Five protons and five neutrons in the 0h11/2 shell with a delta force: bounds on the lowest I = 31, T = 0 level

Five protons and five neutrons occupy one j = 11/2 orbit, a finite basis of 24 states. In MeV,
H = −2 n₀ − 1.02 n₁ − 0.49 n₂ − 0.42 n₃ − 0.26 n₄ − 0.32 n₅ − 0.16 n₆ − 0.3 n₇ − 0.11 n₈ − 0.35 n₉ − 0.06 n₁₀ − 0.66 n₁₁,
where n_J counts the pairs of angular momentum J = 0, …, 11 (isospin 1 for even J, 0 for odd). The pair energies are those of an attractive contact force, scaled and rounded. Bound E, the lowest of the five levels with total spin I = 31 and isospin T = 0.

Bounds are rounded outwards (lower ones down, upper ones up), and the certificate's collected terms down. Gaps and percentages come from the printed numbers.

⟨H⟩ depends only on the mean n_J ≥ 0, so minimizing it under any conditions that every state obeys bounds E from below. There are 10·9/2 = 45 pairs, so E ≥ 45·(−2) = −90. Written as a sum over pairs, T² fixes Y = n₀ + n₂ + n₄ + n₆ + n₈ + n₁₀ at T(T + 1)/2 + 3·10·8/8 = 30. Likewise I² fixes X = 2 n₁ + 6 n₂ + 12 n₃ + 20 n₄ + 30 n₅ + 42 n₆ + 56 n₇ + 72 n₈ + 90 n₉ + 110 n₁₀ + 132 n₁₁ at I(I + 1) + 10·8·j(j + 1) = 992 + 2860 = 3852. These sum rules give −36.89, at n₀ = 714/55, n₁₀ = 936/55 and n₁₁ = 15.

The square of the rank-k multipole operator (k = 2, …, 11) can't be negative. Recoupled into pairs, it is G_k = 10 + 2 Σ R_k(J) n_J ≥ 0, with R_k(J) = −12(−1)^J{11/2 11/2 J; 11/2 11/2 k} (a 6j symbol). The isovector one (k ≥ 1) is G′_k = 30 + 2 (Σ_(J even) − 3 Σ_(J odd)) R_k(J) n_J ≥ 0. The SO(5) quasi-spin Casimir gives n₀ = [(10 − v)(20 − v)/4 + t(t + 1)]/12 at seniority v and reduced isospin t. State counting allows (v, t) = (8, 1) and (10, 0), with n₀ = 2/3 and 0, so n₀ ≤ 2/3.

Of these 22 inequalities the minimum violates ten. Each step imposes the violated one that raises the bound most. Only the closest runners-up are named, and bounds come from the unrounded minima.
1. Imposing n₀ ≤ 2/3 gives E ≥ −18.60, at n₀ = 2/3, n₂ = 508/39, n₁₀ = 212/13 and n₁₁ = 15. In its place, G₅ (which was −25) would give −26.26, G′₃ (which was −43) would give −27.76 and G₇ (which was −18) would give −27.91.
2. G₃ = 10 − (6006 n₀ + 4998 n₁ + 3198 n₂ + 1006 n₃ − 1058 n₄ − 2450 n₅ − 2730 n₆ − 1722 n₇ + 294 n₈ + 2358 n₉ + 2574 n₁₀ − 2178 n₁₁)/3003 is −8.30 there. Imposing G₃ ≥ 0 gives E ≥ −17.81, at n₀ = 2/3, n₂ ≈ 10.17, n₆ ≈ 4.37, n₁₀ ≈ 14.80 and n₁₁ = 15. In its place, G′₃ (which was −32) would give −17.84, G′₁ (which was −54) would give −17.94 and G′₂ (which was −5.2) would give −18.13.
3. G′₂ = 30 + (10010 n₀ − 27510 n₁ + 7562 n₂ − 15990 n₃ + 2690 n₄ + 210 n₅ − 2590 n₆ + 13314 n₇ − 5110 n₈ + 12090 n₉ − 550 n₁₀ − 18150 n₁₁)/5005 is −11.6 there. Imposing G′₂ ≥ 0 gives E ≥ −16.29, at n₀ = 2/3, n₂ ≈ 6.47, n₄ ≈ 5.98, n₇ ≈ 1.90, n₁₀ ≈ 16.89 and n₁₁ ≈ 13.10. In its place, G′₁ (which was −54) would give −16.40.
4. G′₁ = 30 − (286 n₀ − 834 n₁ + 262 n₂ − 714 n₃ + 206 n₄ − 498 n₅ + 118 n₆ − 186 n₇ − 2 n₈ + 222 n₉ − 154 n₁₀ + 726 n₁₁)/143 is −37.6 there. Imposing G′₁ ≥ 0 gives E ≥ −14.66, at n₀ = 2/3, n₁ ≈ 1.45, n₂ ≈ 4.49, n₆ ≈ 5.99, n₇ ≈ 3.84, n₁₀ ≈ 18.86 and n₁₁ ≈ 9.71. In its place, G′₃ (which was −22) would give −15.65.
5. G₅ = 10 − (14586 n₀ + 8466 n₁ − 102 n₂ − 5950 n₃ − 5695 n₄ − 307 n₅ + 4953 n₆ + 4269 n₇ − 2445 n₈ − 5625 n₉ + 4851 n₁₀ − 1089 n₁₁)/7293 is −10.4 there. Imposing G₅ ≥ 0 gives E ≥ −14.44, at n₀ = 2/3, n₁ ≈ 1.66, n₂ ≈ 0.879, n₄ ≈ 8.69, n₇ ≈ 3.39, n₉ ≈ 0.167, n₁₀ ≈ 19.76 and n₁₁ ≈ 9.78. In its place, G′₃ (which was −7.3) would give −14.48.
6. G₄ = 10 + (6006 n₀ + 4326 n₁ + 1614 n₂ − 1058 n₃ − 2593 n₄ − 2345 n₅ − 525 n₆ + 1659 n₇ + 2373 n₈ + 333 n₉ − 2871 n₁₀ + 1089 n₁₁)/3003 is −6.76 there. Imposing G₄ ≥ 0 gives E ≥ −14.29, at n₀ = 2/3, n₁ ≈ 1.39, n₂ ≈ 1.91, n₄ ≈ 6.12, n₆ ≈ 0.0599, n₇ ≈ 3.94, n₈ ≈ 3.18, n₁₀ ≈ 18.06 and n₁₁ ≈ 9.67. In its place, G′₄ (which was −18) would give −14.31.
7. G′₃ = 30 − (6006 n₀ − 14994 n₁ + 3198 n₂ − 3018 n₃ − 1058 n₄ + 7350 n₅ − 2730 n₆ + 5166 n₇ + 294 n₈ − 7074 n₉ + 2574 n₁₀ + 6534 n₁₁)/3003 is −7.8 there. Imposing G′₃ ≥ 0 gives E ≥ −14.11, at n₀ = 2/3, n₁ ≈ 1.51, n₂ ≈ 1.47, n₄ ≈ 5.53, n₆ ≈ 1.54, n₇ ≈ 3.08, n₈ ≈ 3.12, n₉ ≈ 1.20, n₁₀ ≈ 17.67 and n₁₁ ≈ 9.21. In its place, G′₄ (which was −11) would give −14.18.
8. G′₄ = 30 + (6006 n₀ − 12978 n₁ + 1614 n₂ + 3174 n₃ − 2593 n₄ + 7035 n₅ − 525 n₆ − 4977 n₇ + 2373 n₈ − 999 n₉ − 2871 n₁₀ − 3267 n₁₁)/3003 is −9.40 there. Imposing G′₄ ≥ 0 gives E ≥ −13.90, at n₀ = 2/3, n₁ ≈ 1.13, n₂ ≈ 2.18, n₄ ≈ 3.65, n₅ ≈ 1.27, n₆ ≈ 2.79, n₇ ≈ 1.57, n₈ ≈ 3.40, n₉ ≈ 2.02, n₁₀ ≈ 17.31 and n₁₁ ≈ 9.01.
Now all 22 hold. For a certificate, subtract the conditions with rounded multipliers, collect terms, and give all 45 pairs the lowest coefficient:
H ≥ H − 1.317 (2/3 − n₀) − 0.1359 G₃ − 0.06047 G′₂ − 0.05305 G′₁ − 0.04352 G₅ − 0.007123 G₄ − 0.0195 G′₃ − 0.02244 G′₄ − 0.3799 (Y − 30) − 0.003991 (X − 3852)
≥ 19.3631 − 0.7391 n₀ − 0.7390 n₁ − 0.7391 n₂ − 0.5704 n₃ − 0.7391 n₄ − 0.7391 n₅ − 0.7391 n₆ − 0.7391 n₇ − 0.7390 n₈ − 0.7391 n₉ − 0.7390 n₁₀ − 0.7390 n₁₁
≥ 19.3631 − 45·0.7391 ≥ −13.90.
Leaving out one group at a time, the linear program falls to −17.37 without the G′_k, to −15.99 without the odd-rank G_k, to −15.87 without seniority and to −13.95 without the even-rank G_k.

Trial states in this sector bound E from above. One of greatest G₂, with n_J ≈ 0.30, 0.27, 1.21, 0.61, 2.21, 1.01, 3.93, 1.91, 7.70, 3.68, 14.65, 7.52, gives E ≤ −11.79. The best I = 31, T = 0 vector in 20 determinants (10 ms), with n_J ≈ 0.61, 0.34, 0.99, 0.44, 1.62, 0.92, 4.06, 2.12, 8.40, 3.93, 14.32, 7.25, gives E ≤ −12.18. The best vector's excess of 1.72 MeV over −13.90 comes from the certificate's terms (multiplier times value in the unrounded state), led by 0.06047·6.94 for G′₂ (24%), 0.1359·2.32 for G₃ (18%), 0.02244·11.0 for G′₄ (14%), 0.05305·4.03 for G′₁ (12%) and 0.0195·8.60 for G′₃ (10%). The other 22% is rounding and smaller terms.

For O of the form a†a†a† (T1) or a†a†a (T2), the three-body terms of O†O + OO† ≥ 0 cancel, which leaves 61 matrix conditions on the n_J, of size ≤ 12. Step 8 violates 24, above all T2 at rank 5/2 and isospin 1/2. That one implies −3 n₁ + 15 n₂ + 24 n₃ + 9 n₄ + 6 n₅ − 3 n₆ + 4 n₇ + 58 n₈ + 29 n₉ − 45 n₁₀ + 19 n₁₁ ≥ 0, where step 8 has −284, and this cut alone gives −13.82. With all 61, a minimum (uncertified) has n_J ≈ 0.67, 0.48, 1.00, 0.47, 2.19, 0.95, 3.79, 1.87, 7.51, 3.64, 14.84, 7.60.
conditions | E ≥ | gap | time
sum rules | −36.89 | 1274% | <1 ms
linear program | −13.90 | 89% | 4 ms
+ T1 | −13.72 | 79% | 30 ms
+ T2 | −12.56 | 20% | 80 ms
Gaps to the upper bound are shares of the 1.94 MeV spread of the pair energies. So −12.56 ≤ E ≤ −12.18 MeV, with the lower bound from the T2 row, whose own certificate isn't printed.

Adding ⟨H⟩ ≤ −12.18 and extremizing each n_J encloses its mean in the true lowest state.
J | linear program | + T1, T2
0 | 0.00 to 0.67 | 0.37 to 0.67
1 | 0.00 to 2.13 | 0.00 to 0.70
2 | 0.00 to 4.57 | 0.16 to 1.59
3 | 0.00 to 3.07 | 0.04 to 1.13
4 | 0.00 to 7.38 | 0.63 to 3.15
5 | 0.00 to 4.59 | 0.53 to 1.73
6 | 0.00 to 10.05 | 3.30 to 5.12
7 | 0.00 to 5.88 | 1.46 to 2.89
8 | 2.46 to 16.91 | 7.04 to 10.25
9 | 0.49 to 8.04 | 3.30 to 4.68
10 | 9.91 to 18.47 | 13.05 to 15.28
11 | 5.70 to 9.06 | 6.93 to 7.63
An average state of this isospin has n₁₁ = 115/26, so the lowest one has at least 1.5 times as many J = 11 pairs.